Jaynes–Cummings–Hubbard model on the hexagonal diamond lattice at filling 1

Each site of the infinite hexagonal diamond lattice (puckered honeycomb layers, joined by axial bonds) holds any number of photons a, and one two-level atom with lowering operator σ, so that n = a†a + σ†σ counts excitations. A site has 3 layer bonds and 1 axial bond.
H = −Σ_layer K_ij − 2 Σ_axial K_ij + Σ u_i, with K_ij = a_i†a_j + h.c. and u = −12(a†σ + σ†a).
Bound e, the lowest energy per site at mean density ⟨n⟩ = 1.

Bounds and percentage ranges are rounded outwards (lower ends down, upper ends up). Gaps and other percentages come from the printed numbers.

Anderson's bound writes H as a sum of overlapping cluster Hamiltonians h, each at least its lowest level. A chemical potential handles the density: replacing u by v = u + 11n shifts e by 11. Each h conserves N = Σ n, so small N can be diagonalized (levels at or near the minimum are rounded down, to certified floors). For the tail of large N, h is bounded by a sum of one-site floors, since ±K_ij ≤ n_i + n_j, and a tangent to the lower polariton, −12√n, gives u ≥ −9 − 4n.
A layer bond has h = −K₁₂ + 0.2(v₁ + v₂). On |σ, σ⟩, |a, σ⟩, |a, a⟩, |aσ, 0⟩, |a², 0⟩ (symmetrized) it is [4.4, −2.4√2, 0, 0, 0; −2.4√2, 4.4, −2.4√2, −1, 0; 0, −2.4√2, 4.4, 0, −2; 0, −1, 0, 4.4, −2.4√2; 0, 0, −2, −2.4√2, 4.4]. For N = 0…6 the lowest levels are 0, −0.752, −1.1514, −1.086, −0.825, −0.446, 0.016. For whole n the floor is 0.4n − 1.8 ≥ 0.39n − 1.8 on each end, so h ≥ 0.39N − 3.6, which is at least −0.87 from N = 7 on.
An axial bond has 2 times the h of a layer bond.
So e ≥ −11 + 3/2 × (−1.1514) + 1/2 × (−2.3028) ≥ −13.879.

Trial states bound e from above. The best Gutzwiller product of one-site states that was found has probabilities P(0), P(1), … ≈ 0.226, 0.575, 0.173, 0.024, 0.002, <0.001, … with |⟨a⟩| = 0.78 and |⟨σ⟩| = 0.43. From its unrounded amplitudes, on-site energy −10.261 and hopping −3.042 give e ≤ −13.303. Products of clusters of 2 sites, holding all the axial bonds, give −13.331.

In the table, a cluster's bonds first have equal weights within a class, each with its share of its ends. Then each u, n and bond gets its own weight. The chemical potential is optimized for every entry. Sectors up to the listed N (lower for a row's smaller clusters) are certified one by one, on symmetric states, which hold the lowest level by Perron–Frobenius. A star is all the bonds at one site. An asterisk means that the tail's floor is reached, so a higher N could do better. Gaps from the reweighted bounds to −13.331 are relative to T = 3.02, the size of the hopping energy in the cluster product.
clusters | sites | N ≤ | states in the largest sector | e ≥ (equal) | e ≥ (reweighted) | gap | seconds
bonds | 2, 2 | 18 | 37 | −13.879 | −13.879 | 18% | 0.2
pairs of adjacent bonds of one class + axial bonds | 3, 2 | 11 | 254 | −13.757 | −13.748 | 14% | 0.5
stars | 5 | 27 | 132418 | −13.517 | −13.511* | 6.0% | 100

For the stars, leaving the weights of n or of u unoptimized gives −13.514 or −13.517. With all weights free, also making equivalent sites agree on every P(n) up to n = 4 gives −13.509. Thus −13.509 ≤ e ≤ −13.331, and the Gutzwiller bound is too high by 0.92% to 6.9% of T.

With the hopping scaled by s, using reweighted pairs of adjacent bonds of one class + axial bonds:
s | e ≥ | Gutzwiller e ≤
1/4 | −12.121 (limited by the tail) | −12.000
1/2 | −12.488 | −12.088
3/4 | −13.053 | −12.599
5/4 | −14.526 | −14.102
3/2 | −15.361 | −14.961
2 | −17.149 | −16.797
As e is concave in s, the true hopping energy at s = 1 is at least (−17.149 + 13.331)/1 = −3.818 and at most (−13.331 + 12.488)/0.5 = −1.686.